A spin-4 Bose gas with collision energies 9, 5, 0, 4, 3: bounds for all particle numbers

N bosons of spin f = 4 share one spatial mode, so each has 9 states. With n_F the number of pairs of total spin F = 0, 2, 4, 6, 8,
H = 9 n₀ + 5 n₂ + 4 n₆ + 3 n₈.
Bound the ground-state energy E_N for every N, and the energy per pair e = lim 2E_N/N².

Bounds are rounded outwards (lower ones down, upper ones up). Pair fractions are rounded to sum to 1.

The energy per pair is linear in the fractions x_F of pairs with each F, and any condensate bounds it from above. In one Zeeman state the x_F are squared Clebsch–Gordan coefficients, and the energies are about 3 for |4⟩, 3.467 for |3⟩, 2.310 for |2⟩, 3.106 for |1⟩ and 3.672 for |0⟩. The lowest has x = (0, 0, 45/143, 14/55, 28/65). Among all superpositions of two Zeeman states, the following have the two lowest interior minima. The state √p |4⟩ + √(1 − p) |−2⟩ has 3 p² + (1652/715) (1 − p)² + (1370/429) p(1 − p), which is at most 2.070 at p = 0.337. The state √p |3⟩ + √(1 − p) |1⟩ has (52/15) p² + (9326/3003) (1 − p)² + (2216/715) p(1 − p), which is at most 2.409 at p = 0.448. Varying all 9 amplitudes gives e ≤ 2.040, with x ≈ (0, 0.0462, 0.4262, 0.2263, 0.3013).

For k = 1, …, 8, the rank-k multipole's square, N + 2 Σ R_k(F) n_F with the 6j symbol R_k(F) = 9{4 4 F; 4 4 k}, isn't negative. So G_k = Σ R_k(F) x_F ≥ −1/(N − 1), which tends to 0. Minimizing over the x_F under such conditions bounds e from below. Start from e ≥ 0 at x₄ = 1, and each time impose the violated one that gains most. Bounds come from the unrounded minima.
1. G₅ = (−572 x₀ + 247 x₂ − 166 x₄ + 241 x₆ + 16 x₈)/572 is −0.290 there. Imposing G₅ ≥ 0 gives e ≥ 1.631, at x₄ = 241/407 and x₆ = 166/407. In its place, G₄ (which was −0.23) would give 1.572, G₁ (which was −0.50) would give 1.153 and G₂ (which was −0.15) would give 0.680.
2. G₁ = (−20 x₀ − 17 x₂ − 10 x₄ + x₆ + 16 x₈)/20 is −0.276 there. Imposing G₁ ≥ 0 gives e ≥ 1.948, at x₄ = 64/143, x₆ = 16/55 and x₈ = 17/65. In its place, G₂ (which was −0.30) would give 1.888.
3. G₂ = (1540 x₀ + 883 x₂ − 230 x₄ − 791 x₆ + 784 x₈)/1540 is −0.0831 there. Imposing G₂ ≥ 0 gives e ≥ 2.039, at x₂ ≈ 0.046, x₄ ≈ 0.426, x₆ ≈ 0.226 and x₈ ≈ 0.302.
All 8 now hold. As Σ x_F = 1,
9 x₀ + 5 x₂ + 4 x₆ + 3 x₈ = 30629/15015 + (626/105) G₅ + (67/231) G₁ + (43/39) G₂ + (60608/5005) x₀,
so for every N, (30629/15015) N(N − 1) − (110428/15015) N ≤ 2E_N ≤ 2.040 N(N − 1).

Before rounding, the two sides agree within 10⁻⁵, so no condensate beats the best one found by more than that, while the mean over all pair states is 137/45. Unrounded, the best condensate has G₁ ≈ 0, G₂ ≈ 0, G₃ ≈ 0.23, G₄ ≈ 0.0047, G₅ ≈ 0, G₆ ≈ 0.18, G₇ ≈ 0.19, G₈ ≈ 0.067.

At finite N, the bounds on E_N are:
N | ≥ (same certificate) | ≥ (linear program at this N) | ≤ (diagonalization) | ≤ (condensate)
6 | 8.5 | 11.5 | 18.9 | 30.6
8 | 27.6 | 31.0 | 43.9 | 57.2
9 | 40.3 | 43.6 | 56.4 | 73.5
12 | 90.5 | 93.2 | 112.6 | 134.7
16 | 185.9 | 186.7 | 218.4 | 244.8